18 + 6 unequal charges on the sphere S³ with the Coulomb repulsion 1/r

24 classical particles lie on the unit sphere in ℝ⁴: 18 of kind A with charge q = 1 and 6 of kind B with charge q = 2. A pair at chord distance r has the energy qq′ times 1/r. Enclose the lowest total energy E₀.

Bounds are rounded outwards (lower ones down, upper ones up). Unless stated otherwise, gaps come from the printed bounds.

With t = x·y = 1 − r²/2, two unit charges have f(t) = 1/(2 − 2t)^(1/2). The zonal polynomials of S³ are P₁ = t, P₂ = (4t² − 1)/3, P₃ = 2t³ − t, P₄ = (16t⁴ − 12t² + 1)/5, … By the addition theorem, Σ_ij z_i z_j P_k(t_ij) ≥ 0 for any weights z.

First take z = q. Then any h = Σ c_k P_k ≤ f with c₁, c₂, … ≥ 0 gives E₀ ≥ [900c₀ − 42h(1)]/2, as Σq = 30 and Σq² = 42. That is the Delsarte–Yudin problem for M = 150/7 ≈ 21.429 equal particles. If their low multipoles vanished, a particle's partners would have Σ t^j = M⟨t^j⟩ − 1, with the uniform average ⟨t^j⟩, that is −1, 4.3571, −1, 1.6786, −1, 0.6741, … The best h of degree m touches f at the nodes t of their Gauss or Radau rule, with weights w, and proves 21 Σ w f. The table uses the unrounded t and w.
m | t (w) | f(t) | lower bound
1 | −0.049 (20.43) | 0.6904 | 296.1
2 | −1 (3.86), 0.173 (16.57) | 0.5000, 0.7775 | 311.0
3 | −0.552 (9.28), 0.370 (11.15) | 0.5675, 0.8908 | 319.17
4 | −1 (1.14), −0.391 (9.9), 0.426 (9.39) | 0.5000, 0.5996, 0.9336 | 320.74
5 | −0.898 (1.88), −0.345 (9.47), 0.435 (9.08) | 0.5133, 0.6097, 0.9406 | 320.89

A single h touches f at the same t for all pairs, whatever their charges. Instead give pairs of the kinds a and b their own h_ab = c_ab + Σ G_k[a, b] P_k ≤ f. If the matrices G_k are positive semidefinite, each multipole term T_k = ½ Σ_ij q_i q_j G_k[a_i, a_j] P_k(t_ij) is nonnegative, and E is a constant plus Σ_pairs qq′(f − h_ab) + Σ T_k. A certificate of degree 4, checked in interval arithmetic, is
h_AA = 0.801039 + 0.51869 P₁ + 0.34002 P₂ + 0.1889 P₃ + 0.06653 P₄
h_AB = 0.795177 + 0.49124 P₁ + 0.29806 P₂ + 0.14291 P₃ + 0.04091 P₄
h_BB = 0.787751 + 0.46525 P₁ + 0.26128 P₂ + 0.10895 P₃ + 0.02516 P₄
The G_k pass an exact positivity test, with determinants 3.8×10⁻⁶, 6.6×10⁻⁷, 0.00016, 2.7×10⁻⁷. The constant is qq′c_ab for each pair, less ½q² Σ_k G_k[a, a] for each particle:
E₀ ≥ 153 × 0.801039 + 216 × 0.795177 + 60 × 0.787751 − 9 × 1.11414 − 12 × 0.86064 = 321.227319.

Semidefinite programs give the best certificates. The middle columns are the dual optimum's nearest shell with at least 0.05 partners, as t (partners), and are uncertified.
degree | A around A | A around B | B around B | lower bound | seconds
1 | −0.021 (17) | −0.056 (18) | −0.093 (5) | 296.2 | 0.07
2 | 0.216 (14.16) | 0.16 (13.86) | 0.101 (4.55) | 311.1 | 0.1
4 | 0.518 (6.92) | 0.393 (9) | 0.263 (2.65) | 321.231 | 0.2
5 | 0.548 (5.98) | 0.408 (8.72) | 0.26 (2.68) | 321.644 | 0.2
6 | 0.54 (6.07) | 0.416 (8.61) | 0.283 (2.37) | 321.673 | 0.3
10 | 0.542 (6.27) | 0.415 (8.08) | 0.29 (2.73) | 321.682 | 0.5
18 | 0.543 (6.04) | 0.414 (8.59) | 0.289 (2.39) | 321.683 | 0.9

The best of 800 numerical descents has its nearest pairs in these ranges (up to four in a row).
pairs | t (partners) | energy of all such pairs
A around A | 0.61 to 0.5 (5.33), 0.41 (0.89), 0.16 (0.44), 0.07 to 0.03 (0.89) | 119.4914
A around B | 0.45 to 0.42 (6), 0.35 to 0.33 (0.83), 0.26 (0.67), 0.05 (0.17) | 158.4937
B around B | 0.35 to 0.3 (2.67), −0.35 to −0.39 (1), −0.52 (1.33) | 43.9430
So 321.683 ≤ E₀ ≤ 321.929. Relative to the correlation energy (the 42.22 saved over random positions), the gap is 2.5% with a single h of degree 5, and with matrices 61% at degree 1, 26% at 2, 1.7% at 4, 0.68% at 5, 0.61% at 6, 0.59% at 10 and 0.58% at 18.

From unrounded values, the last gap comes from f − h on AA pairs (23%), f − h on AB pairs (22%), T₆ (18%), T₅ (12%) and other terms, each no larger (25% in all). In the degree-18 certificate, the top eigenvectors of G₁, G₂, …, times the charges, weight a B 1.86, 1.68, 1.4, 1, 0.39 times as much as an A, against the charge ratio 2.